Torsional levels of isonicotinic acid

Let φ be the O(terminal)–C–C–C dihedral angle of isonicotinic acid (SMILES O=C(O)c1ccncc1), with the dihedral O–C–O–H near 0°. In cm⁻¹, on 2π-periodic functions,

H = −F d²/dφ² + V, F = 0.607, V = 913 − 982 cos 2φ + 69 cos 4φ.

V was fitted to MP2/def2-TZVP energies along a relaxed scan (rms error 4 cm⁻¹), and F to the inverse reduced moment of inertia; the rounded numbers define H. Let E₀ < E₁ < … be the levels whose states are even in φ and have period π. Bound the ground level E₀ and the spacings above it, and find what they prove about the shape of isonicotinic acid. All claims are about this model, not about experiment.

Bounds, including derived ones, the tabulated min U and any figure marked "at least" or "at most", are rounded outwards (lower ones down, upper ones up). Percentages come from the printed numbers.

Between 0° and 90°, V peaks at 90° (1964.0). The well at 0° has V = 0.0000 and V″ = 2824.000, so its harmonic quantum is √(2·0.607·2824.000) = 58.5520 and its harmonic ground level 29.2760.

For any S(φ), Barta's inequality with exp S gives E₀ ≥ min U, where U = V − 0.607(S″ + S′²). A cosine series S makes U a polynomial in cos 2φ, whose minimum is checked by Sturm's theorem.

S = 12 cos 2φ gives U ≈ 738.184 − 952.864 cos 2φ + 243.816 cos 4φ, with the minimum 28.879 at 6°.

S = 16.25074 cos 2φ − 1.04694 cos 4φ gives a U with the minima 29.28892 at 0° and 29.28883 at 10°.

S = 17.998588 cos 2φ − 1.7491113 cos 4φ + 0.1182427 cos 6φ gives a U with the minima 29.296934 at 4° and 29.296934 at 13°.

cosines in S | best min U found | distance to the upper bound 29.297220, relative to the zero-point energy 29.3 | time
1 | 28.87 | 1.5% | 70 ms
2 | 29.2888 | 0.029% | 100 ms
3 | 29.29693 | 0.00099% | 200 ms

Excited levels need another argument. Keep cos mφ for even m ≤ M. Within the omitted waves H ≥ 0.607m², and only the first 2 of them couple back, so a finite matrix bounds every level from below. That floor passes E₁ only from m ≈ √(146.6/0.607) = 15.5. The upper ends are Ritz values, and the results after this table use M = 48. Rows that would repeat the one above are left out.

M | E₀ | E₁ | time
8 | [−194, 44] | [58, 342] | 5 ms
16 | [−65, 30] | [30, 159] | 6 ms
24 | [29.2960, 29.2975] | [137.5, 146.7] | 8 ms
32 | [29.297219, 29.297220] | [146.598109, 146.598158] | 10 ms
40 | [29.297219, 29.297220] | [146.598143, 146.598144] | 10 ms

In this table Barta's bound with 3 cosines is passed at M = 32. The lowest harmonic level, 29.2760, is too low by at least 0.021.

With E₁ in [146.598143, 146.598144], the spacing E₁ − E₀ is 117.30 to 117.31. The same truncation works in the other sectors, where the bounds are subtracted before rounding. Among sin mφ with even m, the lowest level is 58.627 to 58.628 above E₀. Among cos mφ with odd m, the lowest level is at most 2×10⁻⁹ above E₀. Among sin mφ with odd m, the lowest level is 58.627 to 58.628 above E₀. E₀ is about 1934.7 below the lowest peak, at 90°.

Gaps and ratios use the printed bounds unless stated. Intermediate decimals and uncertified values are each rounded from full precision.